The Neumann gap of a polyomino of 16 squares

· · · · A · ·
· B C · D E ·
· F G H I J K
L M N · · O ·
· P · · · · ·

With ∂ψ/∂n = 0 on the boundary of these 16 unit squares, the continuum −∇² has λ₁ = 0. Bound λ₂. Refine the bounds with high-order elements.

Bounds are rounded outwards (lower ones down, upper ones up). Widths come from the printed bounds.

Let m be the mean of ψ on a square. Over adjacent pairs, Σ(m − m′)² ≤ ∫|∇ψ|², and the variance within the squares is at most ∫|∇ψ|²/π². Adding the variances between and within them gives 1/λ₂ ≤ 1/a + 1/π², where a is the gap of the squares' graph Laplacian.

Dropping BF, EJ and MN leaves a tree. Join every pair of squares by its path. By Cauchy–Schwarz, 16/a is at most the largest total length of the paths through one link.

link | smaller side | sizes | each side's summed distances to it | total length
GH | BCFGLMNP | 8, 8 | 13, 17 | 8×8 + 8×13 + 8×17 = 304
HI | ADEIJKO | 7, 9 | 10, 21 | 7×9 + 9×10 + 7×21 = 300
FG | FLMP | 4, 12 | 5, 29 | 4×12 + 12×5 + 4×29 = 224
FM | LMP | 3, 13 | 2, 41 | 3×13 + 13×2 + 3×41 = 188
DI | ADE | 3, 13 | 2, 35 | 3×13 + 13×2 + 3×35 = 170
IJ | JKO | 3, 13 | 2, 35 | 3×13 + 13×2 + 3×35 = 170
CG | BC | 2, 14 | 1, 35 | 2×14 + 14×1 + 2×35 = 112
LM | L | 1, 15 | 0, 55 | 15 + 55 = 70
MP | P | 1, 15 | 0, 55 | 15 + 55 = 70
AD | A | 1, 15 | 0, 49 | 15 + 49 = 64
BC | B | 1, 15 | 0, 49 | 15 + 49 = 64
DE | E | 1, 15 | 0, 49 | 15 + 49 = 64
JK | K | 1, 15 | 0, 49 | 15 + 49 = 64
JO | O | 1, 15 | 0, 49 | 15 + 49 = 64
GN | N | 1, 15 | 0, 37 | 15 + 37 = 52

So a ≥ 1/19 and λ₂ ≥ 0.0523. The full Laplacian has the diagonal (1, 2, 2, 3, 2, 3, 4, 2, 3, 4, 1, 1, 4, 2, 1, 1). With 0.093 taken off it, the pivots are 0.907, 1.91, 1.38, 1.80, 1.35, 2.18, 2.31, 1.47, 1.45, 1.80, 0.350, 0.907, 2.05, 0.125, −3.43, 0.00038. Only O's is negative, so a > 0.093 and λ₂ ≥ 0.0921. From above, try a bilinear ψ with these corner values:

  ·   ·   ·   ·  20  20   ·   ·
  · −16 −15 −14  19  19  20   ·
  · −17 −15  −9  10  18  21  23
−21 −19 −16  −9   6  19  22  23
−21 −20 −18 −16   ·  22  21   ·
  · −20 −21   ·   ·   ·   ·   ·

Summed from A to P, ∫|∇ψ|² = (6 + 16 + 136 + 310 + 28 + 52 + 256 + 1774 + 700 + 60 + 16 + 16 + 52 + 268 + 28 + 24)/6 = 1871/3, ∫ψ² = (13692 + 8938 + 6382 + 9940 + 13702 + 10126 + 5530 + 892 + 6664 + 14430 + 17830 + 14770 + 12016 + 7960 + 15886 + 14052)/36 = 86405/18 and ∫ψ = 1/2. Without its mean, ψ gives λ₂ ≤ 0.130. On triangles of diameter h, Crouzeix–Raviart elements with Liu's correction, and conforming linear ones, give these lower and upper bounds:

h | edges | lower | upper | width/upper | time
1 | 110 | 0.101 | 0.132 | 23% | 9 ms
1/2 | 412 | 0.109 | 0.122 | 11% | 20 ms
1/4 | 1592 | 0.1124 | 0.1174 | 4.3% | 40 ms
1/8 | 6256 | 0.1138 | 0.1158 | 1.7% | 0.3 s (also bounding λ₃ to λ₆)

The finest mesh also proves λ₃ ≥ ρ = 0.632. For a normalized trial state u of energy Λ < ρ and a field σ with div σ = −Λu and σ·n = 0 on the walls, let η² = ∫|σ − ∇u|². Lehmann–Goerisch gives 1/λ₂ ≤ 1/Λ + ρη²/(Λ²(ρ − Λ)).

degree | triangles | η² | lower | upper Λ | width/upper | time
2 | 64 | 0.0039 | 0.1129 | 0.1176 | 4.0% | 20 ms
3 | 304, graded | 4.93×10⁻⁵ | 0.114798 | 0.1148592 | 0.053% | 60 ms
4 | 544, graded | 1.38×10⁻⁶ | 0.1148229 | 0.1148246 | 0.0015% | 0.2 s